15 + 4 + 4 unequal charges on the sphere S² with the long-range repulsion −r

23 classical particles lie on the unit sphere in ℝ³: 15 of kind A with charge q = 1, 4 of kind B with charge q = 2 and 4 of kind C with charge q = 6. A pair at chord distance r has the energy qq′ times −r. Enclose the lowest total energy E₀.

Bounds are rounded outwards (lower ones down, upper ones up). Unless stated otherwise, gaps come from the printed bounds.

With t = x·y = 1 − r²/2, two unit charges have f(t) = −(2 − 2t)^(1/2). The zonal polynomials of S² are P₁ = t, P₂ = (3t² − 1)/2, P₃ = (5t³ − 3t)/2, P₄ = (35t⁴ − 30t² + 3)/8, … By the addition theorem, Σ_ij z_i z_j P_k(t_ij) ≥ 0 for any weights z.

First take z = q. Then any h = Σ c_k P_k ≤ f with c₁, c₂, … ≥ 0 gives E₀ ≥ [2209c₀ − 175h(1)]/2, as Σq = 47 and Σq² = 175. That is the Delsarte–Yudin problem for M = 2209/175 ≈ 12.623 equal particles. If their low multipoles vanished, a particle's partners would have Σ t^j = M⟨t^j⟩ − 1, with the uniform average ⟨t^j⟩, that is −1, 3.2076, −1, 1.5246, −1, 0.8033, … The best h of degree m touches f at the nodes t of their Gauss or Radau rule, with weights w, and proves 87.5 Σ w f. The table uses the unrounded t and w.
m | t (w) | f(t) | lower bound
1 | −0.086 (11.62) | −1.474 | −1498.9
2 | −1 (2.83), 0.208 (8.8) | −2.000, −1.259 | −1463.6
3 | −0.635 (5.48), 0.403 (6.15) | −1.808, −1.093 | −1454.14
4 | −1 (1.1), −0.429 (5.37), 0.466 (5.15) | −2.000, −1.690, −1.033 | −1452.63
5 | −0.925 (1.6), −0.377 (5.02), 0.474 (5) | −1.962, −1.660, −1.025 | −1452.52

A single h touches f at the same t for all pairs, whatever their charges. Instead give pairs of the kinds a and b their own h_ab = c_ab + Σ G_k[a, b] P_k ≤ f. If the matrices G_k are positive semidefinite, each multipole term T_k = ½ Σ_ij q_i q_j G_k[a_i, a_j] P_k(t_ij) is nonnegative, and E is a constant plus Σ_pairs qq′(f − h_ab) + Σ T_k. A certificate of degree 3, checked in interval arithmetic, is
h_AA = −1.34813 + 0.7804 P₁ + 0.1562 P₂ + 0.0583 P₃
h_AB = −1.34782 + 0.7769 P₁ + 0.1531 P₂ + 0.0525 P₃
h_AC = −1.35047 + 0.7586 P₁ + 0.1327 P₂ + 0.0318 P₃
h_BB = −1.34785 + 0.7736 P₁ + 0.1503 P₂ + 0.0474 P₃
h_BC = −1.3514 + 0.7552 P₁ + 0.1302 P₂ + 0.0286 P₃
h_CC = −1.35812 + 0.7375 P₁ + 0.1129 P₂ + 0.0174 P₃
The G_k pass an exact positivity test, with determinants 1.3×10⁻⁸, 3.3×10⁻⁹, 3.1×10⁻¹⁰. The constant is qq′c_ab for each pair, less ½q² Σ_k G_k[a, a] for each particle:
E₀ ≥ 105 × (−1.34813) + 120 × (−1.34782) + 360 × (−1.35047) + 24 × (−1.34785) + 192 × (−1.3514) + 216 × (−1.35812) − 7.5 × 0.9949 − 8 × 0.9713 − 72 × 0.8678 = −1452.34612.

Semidefinite programs give the best certificates. The middle columns are the dual optimum's nearest shell with at least 0.05 partners, as t (partners), and are uncertified.
degree | A around A | A around B | A around C | B around B | B around C | C around C | lower bound | seconds
1 | 0.043 (14) | 0.022 (15) | −0.079 (15) | 0.001 (3) | −0.102 (4) | −0.216 (3) | −1497.8 | 0.1
2 | 0.388 (11.77) | 0.358 (11.47) | 0.209 (10.46) | 0.327 (2.99) | 0.174 (2.75) | 0.002 (2.67) | −1462.2 | 0.1
3 | 0.628 (9.1) | 0.594 (8.38) | 0.37 (6.35) | 0.56 (1.27) | 0.336 (2.23) | 0.122 (2.33) | −1452.32 | 0.2
5 | 0.785 (6.22) | 0.733 (3.79) | 0.422 (5.81) | 0.682 (2.4) | 0.379 (1.56) | 0.125 (2.46) | −1449.596 | 0.3
8 | 0.856 (4.22) | 0.78 (3.86) | 0.47 (2.3) | 0.715 (0.85) | 0.416 (1.64) | 0.181 (2.74) | −1448.903 | 0.6
13 | 0.86 (4.12) | 0.794 (3.03) | 0.479 (1.87) | 0.726 (0.9) | 0.426 (1.75) | 0.18 (2.75) | −1448.8725 | 1.1
22 | 0.861 (4.05) | 0.794 (3.11) | 0.477 (1.87) | 0.724 (0.85) | 0.426 (1.75) | 0.181 (2.75) | −1448.8717 | 2.3

The best of 800 numerical descents (point group C1) has its nearest pairs in these ranges (up to four in a row).
pairs | t (partners) | energy of all such pairs
A around A | 0.89 to 0.39 (8.13), 0.33 to −0.12 (4), −0.22 to −0.38 (0.8), −0.46 to −0.57 (0.53) | −111.09463
A around B | 0.85 to 0.77 (3.5), 0.58 to 0.41 (3), 0.31 to 0.27 (0.75), 0.19 to −0.04 (2.75) | −147.62222
A around C | 0.54 to 0.43 (2.25), 0.09 to −0.21 (4.5), −0.39 to −0.61 (4), −0.73 to −0.98 (4.25) | −572.11639
B around B | 0.46 (0.5), 0.38 (0.5), −0.18 (0.5), −0.48 (0.5) | −37.02193
B around C | 0.47 to 0.42 (1.75), −0.03 (0.25), −0.47 (0.25), −0.55 (0.5) | −278.52373
C around C | 0.18 to 0.15 (2.5), −0.91 (0.5) | −302.40882
So −1448.8717 ≤ E₀ ≤ −1448.7877. Relative to the correlation energy (the 92.79 saved over random positions), the gap is 4.0% with a single h of degree 5, and with matrices 53% at degree 1, 14% at 2, 3.8% at 3, 0.87% at 5, 0.12% at 8, 0.091% at 13 and 0.091% at 22.

From unrounded values, the last gap comes from T₂ (23%), f − h on AB pairs (11%), T₈ (8%), T₇ (8%) and other terms, each no larger (50% in all). In the degree-22 certificate, the top eigenvectors of G₁, G₂, …, times the charges, weight a C 5.8, 4.81, 3.08, 1.07, −0.61 times as much as an A, against the charge ratio 6.